Certified correlations of a spin-½ Heisenberg strip with three sites and nine squares per cell

Each cell n ∈ ℤ has spins aₙ, bₙ and cₙ of length ½ (ħ = 1), and

H = Σₙ [0.25 (aₙ·bₙ + aₙ·cₙ) + bₙ·bₙ₊₁ + bₙ·cₙ₊₁ + cₙ·bₙ₊₁ + cₙ·cₙ₊₁].

Bound the mean of O = bₙ·bₙ₊₁, averaged over n, in every ground state, and then other correlations.

Bounds are rounded outwards (lower ones down, upper ones up). Widths come from the printed bounds.

The spectrum of O runs from −0.75 to 0.25. A matrix-product state of bond dimension χ = 48 has energy at most U = −1.4879 per cell. A ground state of H is a trial state for H + tΣₙO, so if that operator's energy is at least L(t), then t⟨O⟩ ≥ L(t) − U.

For t = −2, that operator is the sum of the translates of

K = 0.25 a₂·b₂ + 0.25 a₂·c₂ − b₁·b₂ + b₁·c₂ + c₁·b₂ + c₁·c₂.

The sectors of K begin at −1.558 for total spin ½, −1.067 for 3/2 and 0.625 for 5/2. So ⟨O⟩ ≤ (−1.558 + 1.4879)/(−2) ≤ 0.036.

Averaged over translations, any state's density matrix on the consecutive sites b₁, c₁, a₂, b₂, c₂, a₃, b₃, c₃, a₄, b₄, c₄ (written b₁…c₄) has equal marginals on its first and last eight spins. Minimizing the energy over all such matrices, at round values of t picked with hindsight from the optimization below, gives:

t | L(t) | ⟨O⟩
−2 | −1.174 | ≤ −0.156
−1 | −1.252 | ≤ −0.235
−0.5 | −1.393 | ≤ −0.189
1 | −1.951 | ≥ −0.464
2 | −2.372 | ≥ −0.443
5 | −3.739 | ≥ −0.451

With t optimized for each side, and shown rounded, the interval closes as follows. Each row rests on separate certificates, which are not printed. At infinite t, H drops out, which leaves a bound on O alone, such as an end of its spectrum. Widths are fractions of the operator's spectral range.

best cluster tried of each length, by L(0) | L(0) | best t (lower, upper) | ⟨O⟩ | width | time
b₁…c₂ | −2.035 | ∞, −2.124 | −0.75 to 0.034 | 78% | 0.04 s
a₁…c₂ | −2.035 | ∞, −2.124 | −0.75 to 0.034 | 78% | 0.05 s
c₁…c₃ | −1.753 | 4.1, −1.27 | −0.728 to −0.086 | 64% | 0.07 s
b₁…c₃ | −1.590 | 2.9, −1.089 | −0.450 to −0.212 | 24% | 0.1 s
b₁…a₄ | −1.567 | 2.4, −0.98 | −0.444 to −0.231 | 21% | 0.2 s
a₁…a₄ | −1.564 | 2.37, −0.98 | −0.442 to −0.234 | 21% | 0.4 s
b₁…c₄ | −1.564 | 2.39, −0.99 | −0.442 to −0.236 | 21% | 2 s

Without any U, b₁…c₄ allows −0.501 to 0.25; with U = −1.12499 (χ = 1), −0.499 to 0.022; with U = −1.319 (χ = 2), −0.482 to −0.099; with U = −1.473 (χ = 4), −0.447 to −0.222.

The same method bounds other means. The last two columns, from the density matrix that gives L(0) and from the trial state, are uncertified.

operator | spectral range | proved on b₁…c₄ | width | at L(0) | trial state
aₙ·bₙ | 1 | −0.455 to 0.034 | 49% | −0.233 | −0.257
bₙ·bₙ₊₁ | 1 | −0.442 to −0.236 | 21% | −0.362 | −0.340
bₙ·cₙ | 1 | 0.201 to 0.25 | 4.9% | 0.250 | 0.250
cₙ·aₙ₊₁ | 1 | −0.059 to 0.25 | 31% | 0.189 | 0.205
aₙ·aₙ₊₁ | 1 | −0.501 to 0.25 | 75% | −0.448 | −0.316
cₙ·aₙ₊₂ | 1 | −0.397 to 0.072 | 47% | −0.195 | −0.197
cₙ·bₙ₊₂ | 1 | 0.142 to 0.25 | 11% | 0.248 | 0.199
aₙ·aₙ₊₂ | 1 | −0.75 to 0.25 | 100% | 0.247 | 0.240
cₙ·aₙ₊₃ | 1 | −0.115 to 0.25 | 37% | 0.189 | 0.177

The signs of ⟨aₙ·bₙ⟩, ⟨cₙ·aₙ₊₁⟩, ⟨aₙ·aₙ₊₁⟩, ⟨cₙ·aₙ₊₂⟩, ⟨aₙ·aₙ₊₂⟩ and ⟨cₙ·aₙ₊₃⟩ stay open.